The second electron miniband of an InAs/InP superlattice with three layers in 10.5 nm

At zero in-plane momentum, an electron's envelope u(z) has H = −(d/dz) p (d/dz) + V, with p = (38.1/m) meV nm² for a relative mass m. These model layers repeat without end:

layer | material | d (nm) | V (meV) | m
1 | InP | 3.5 | 600 | 0.08
2 | InAs | 5 | 0 | 0.023
3 | InAs0.5P0.5 | 2 | 300 | 0.05

Enclose miniband 2 for all Bloch vectors, in meV.

All bounds are rounded outwards (lower ones down, upper ones up). Widths, gaps and percentages come from the printed bounds.

A free (Neumann) cut lets u jump, so it can only lower the levels. A hard (Dirichlet) one forces u = 0, and can only raise them. Neither leaves any dependence on the Bloch vector. Cutting all three interfaces leaves boxes with levels V + p(jπ/d)², from j = 0 if free and j = 1 if hard. Here p ≈ 476.3, 1656.5, 762.0 and pπ²/d² ≈ 383.7, 654.0, 1880. Rounded outwards, the free levels start 0, 300, 600 and the hard ones 654, 984, 2135.

Each level is certified by a count. A layer's solution with end values u and w gives ⟨H − E⟩ = a(u² + w²) − 2buw, where q = √(|E − V|/p), a = pq cot qd and b = pq/sin qd (hyperbolic if E < V). Adding these forms gives an exact Schur complement, a cyclic matrix in which neighbouring interfaces couple by −b (the last by +b if u is antiperiodic). So the levels below E number Σ ⌊qd/π⌋, over layers with E > V, plus that matrix's negative pivots (Wittrick–Williams).

By Floquet theory the bottom of miniband 2 is the second antiperiodic level. At E = 526.2, with p and q unrounded in the later columns:

layer | E − V | q | qd | a | b
1 | −73.8 | 0.3937 | 1.378 | 212.93 | 100.96
2 | 526.2 | 0.5636 | 2.818 | −2784.13 | 2936.50
3 | 226.2 | 0.5448 | 1.090 | 216.73 | 468.33

From the interface before layer 1, the diagonal is 429.66, −2571.20, −2567.40 and the corner entry 468.33. These rounded entries have pivots 430, −2595, 0.76, of the same signs as the exact ones, so the count is 0 + 1 = 1 and the bottom is above 526.2.

The top of miniband 2 is the second periodic level. At E = 597.8:

layer | E − V | q | qd | a | b
1 | −2.2 | 0.0680 | 0.238 | 138.63 | 134.80
2 | 597.8 | 0.6007 | 3.004 | −7168.24 | 7236.98
3 | 297.8 | 0.6252 | 1.250 | 158.12 | 501.92

From the interface before layer 1, the diagonal is 296.75, −7029.61, −7010.12 and the corner entry −501.92. These rounded entries have pivots 297, −7091, −0.21, of the same signs as the exact ones, so the count is 0 + 2 = 2 and the top is below 597.8.

Bisecting on the same count gives the levels for each choice of cut:

cut at | bottom ≥ | top ≤ | excess over the last row's width | time
every interface | 300 | 984 | 857% | –
middle of layer 1 only | 525.4 | 598.2 | 1.8% | 47 ms on average
middle of layer 2 only | 149 | 681 | 644% | –
middle of layer 3 only | 498 | 754 | 258% | –
no cut | 526.27 | 597.78 | – | 24 ms

With no cut, the bottom is also at most 526.28 and the top at least 597.77, so the width lies in [71.49, 71.51]. Miniband 1 ends in [139.22, 139.23], so the gap below lies in [387.04, 387.06]. Miniband 3 starts in [762.13, 762.14], so the gap above lies in [164.35, 164.37].